The best shape of cluster for the spinless t–V model on the two-leg ladder with flux π at n = 1/2

Spinless fermions move on an infinite one-dimensional lattice with sites A and B in each cell. Each cell's bonds, with the far end's cell offset in brackets, are of two types:
  α: A–A(1), with t = 1; B–B(1), with t = −1
  β (rungs): A–B, with t = 1
Each site has three bonds.

  H = Σ_bonds [−t T_ij + V q_i q_j],

with T_ij = c†_i c_j + h.c. and q_i = n_i − ½. Here V = 2. There are n = 1/2 fermions per site, or 1 per cell, and e is the ground-state energy per site.

Which of these clusters of seven sites gives the highest lower bound on e? Sites are named by position, so B1 is site B of cell 1.
  (a) A0 B0 A1 A2 A3 A4 A5
  (b) A0 B0 A1 A2 A3 B3 B4
  (c) A0 B0 A1 A2 B2 B3 B4
  (d) A0 A1 B1 A2 A3 B3 B4
  (e) A0 A1 B1 A2 A3 B3 A4
  (f) A0 A1 B1 B2 A3 B3 A4
  (g) A0 A1 B1 A2 B2 A3 A4
  (h) A0 B0 A1 B1 A2 A3 B3
  (i) A0 B0 A1 B1 A2 B2 A3

Bounds are rounded outwards (lower ones down, upper ones up). Gaps come from the printed numbers.

Averaging a ground state over the lattice's symmetries keeps its energy and gives equivalent terms equal means. All sites are equivalent. Symmetries may change signs of c, so within a type a hopping on a bond of opposite t counts with a minus sign. So if a cluster operator h has the same total coefficient, for each type of term, as one cell of H, then 2e = ⟨h⟩, which is at least the lowest level λ of h over all sectors of particle number. Particle–hole symmetry makes a chemical potential unnecessary. A cluster's means refer to the lowest state of h, or to a mixture if there are several. A cell has two α bonds and one β bond, so with the sites numbered as listed, equal weights are:
cluster | bonds | shape | weight of a bond (α, β) | of a site
(a) | α 13 34 45 56 67, β 12 | path | 2/5, 1 | 2/7
(b) | α 13 34 45 67, β 12 56 | path | 1/2, 1/2 | 2/7
(c) | α 13 34 56 67, β 12 45 | path | 1/2, 1/2 | 2/7
(d) | α 12 24 45 67, β 23 56 | tree | 1/2, 1/2 | 2/7
(e) | α 12 24 45 57, β 23 56 | tree | 1/2, 1/2 | 2/7
(f) | α 12 34 46 57, β 23 56 | path | 1/2, 1/2 | 2/7
(g) | α 12 24 35 46 67, β 23 45 | 4-ring, three dangling sites | 2/5, 1/2 | 2/7
(h) | α 13 24 35 56, β 12 34 67 | 4-ring, three dangling sites | 1/2, 1/3 | 2/7
(i) | α 13 24 35 46 57, β 12 34 56 | two 4-rings, one dangling site | 2/5, 1/3 | 2/7

Upper bounds come from trial states. Uncorrelated sites, filled at random, have energy 0. A Hartree–Fock state in a doubled cell (densities that differ by up to 0.61 on equivalent sites) gives e ≤ −1.1042. Matrix-product states of bond dimension 16 and 40 give e ≤ −1.1493 and −1.1494. A gap is the distance from a lower bound to −1.1494, relative to the energy 1.1494 gained over the uncorrelated sites.

N lists the particle numbers in one optimal mixture, with uncertified probabilities.
cluster | equal weights | optimized weights | gap | N | seconds
(a) | −1.5487 | −1.4292 | 24% | 3 (0.50), 4 (0.50) | 0.1
(b) | −1.4182 | −1.3765 | 20% | 3 (0.50), 4 (0.50) | 0.1
(c) | −1.4182 | −1.3694 | 19% | 3 (0.50), 4 (0.50) | 0.1
(d) | −1.3629 | −1.2331 | 7.3% | 2 (0.03), 3 (0.47), 4 (0.47), 5 (0.03) | 0.2
(e) | −1.2270 | −1.2159 | 5.8% | 2 (0.50), 5 (0.50) | <0.1
(f) | −1.4182 | −1.3699 | 19% | 3 (0.50), 4 (0.50) | <0.1
(g) | −1.3166 | −1.2022 | 4.6% | 3 (0.50), 4 (0.50) | 0.1
(h) | −1.3541 | −1.2228 | 6.4% | 2 (0.04), 3 (0.46), 4 (0.46), 5 (0.04) | 0.1
(i) | −1.2469 | −1.1951 | 4.0% | 3 (0.50), 4 (0.50) | 0.1

Cluster (i) is best after optimization, while with equal weights (e) is best. Reweighting helps (h) most, by 0.1313.

The weights of (a) round to
  h = −1.1 T_13 − 0.42 T_34 − 0.31 T_45 − 0.11 T_56 − 0.06 T_67 − T_12 + 2.2 q_1 q_3 + 0.84 q_3 q_4 + 0.62 q_4 q_5 + 0.22 q_5 q_6 + 0.12 q_6 q_7 + 2 q_1 q_2.
With 0, 1, 2, … fermions the lowest levels are about 1.50, −1.76, −2.66, −2.858, −2.858, −2.66, −1.76, 1.50. The proved minimum gives e ≥ −2.8585/2 ≥ −1.4293. A separate certificate, not shown, has less rounded coefficients, and its own minimum over all particle numbers gives −1.4292.

The weights of (g) round to
  h = −0.52 T_12 − 0.84 T_24 + 0.06 T_35 − 0.53 T_46 − 0.05 T_67 − 0.48 T_23 − 0.52 T_45 + 0.73 q_1 q_2 + 2.53 q_2 q_4 − 0.28 q_3 q_5 + 0.98 q_4 q_6 + 0.04 q_6 q_7 + 1.05 q_2 q_3 + 0.95 q_4 q_5.
The levels are about 1.50, −1.72, −2.33, −2.404, −2.404, −2.33, −1.72, 1.50. The proved minimum gives e ≥ −2.4045/2 ≥ −1.2023. A separate certificate with less rounded coefficients gives −1.2022.

For (i), h is the sum over rows of the coefficient times the average of the operators.
operators | equal share | mean at equal shares (uncertified) | optimized coefficient, rounded
T_ij on α bonds, total −2:
  T_13 | 1/5 | 0.62 | −0.41
  −T_24 | 1/5 | 0.56 | −0.28
  T_35 | 1/5 | 0.40 | −0.6
  −T_46 | 1/5 | 0.55 | −0.39
  T_57 | 1/5 | 0.64 | −0.32
T_ij on β bonds, total −1:
  T_12 | 1/3 | 0.64 | −0.04
  T_34 | 1/3 | 0.44 | −0.59
  T_56 | 1/3 | 0.48 | −0.37
q_i q_j on α bonds, total 4:
  q_1 q_3 | 1/5 | −0.16 | 0.36
  q_2 q_4 | 1/5 | −0.15 | 0.87
  q_3 q_5 | 1/5 | −0.11 | 1.62
  q_4 q_6 | 1/5 | −0.15 | 0.39
  q_5 q_7 | 1/5 | −0.17 | 0.76
q_i q_j on β bonds, total 2:
  q_1 q_2 | 1/3 | −0.17 | −0.15
  q_3 q_4 | 1/3 | −0.12 | 1.65
  q_5 q_6 | 1/3 | −0.13 | 0.5
The levels are about 1.50, −1.05, −2.25, −2.390, −2.390, −2.25, −1.05, 1.50. The proved minimum gives e ≥ −2.3902/2 = −1.1951. Equal weights let ⟨T_57⟩ exceed ⟨T_35⟩ by 0.24, and the optimum brings both to about 0.51.

The gap 0.0457 of (i) splits among the terms of H by the difference of their uncertified means (each T as on the first bond of its type):
term | coefficient per site | mean in the bound | in the best trial state | part of the gap
T_ij on α bonds | −1 | 0.5137 | 0.4494 | 0.064
T_ij on β bonds | −0.5 | 0.5132 | 0.6032 | −0.045
q_i q_j on α bonds | 2 | −0.1416 | −0.1198 | 0.044
q_i q_j on β bonds | 1 | −0.1416 | −0.1587 | −0.017

Two shapes can share H, each adding its own λ. Pairing (i) with (a), (b), (c), (d), (e), (f), (g) or (h) gains nothing at this precision.

Result: −1.1951 ≤ e ≤ −1.1494, a gap of 4.0%. The lower bound comes from cluster (i), as worked above. The best mean-field energy found, −1.1042, is too high by 0.0452 to 0.0909.

With V set to zero, the optimized bounds become (a) −1.0164, (b) −0.9843, (c) −0.9801, (d) −0.8661, (e) −0.8505, (f) −0.9803, (g) −0.8661, (h) −0.8661 and (i) −0.8661, so now (e) is best.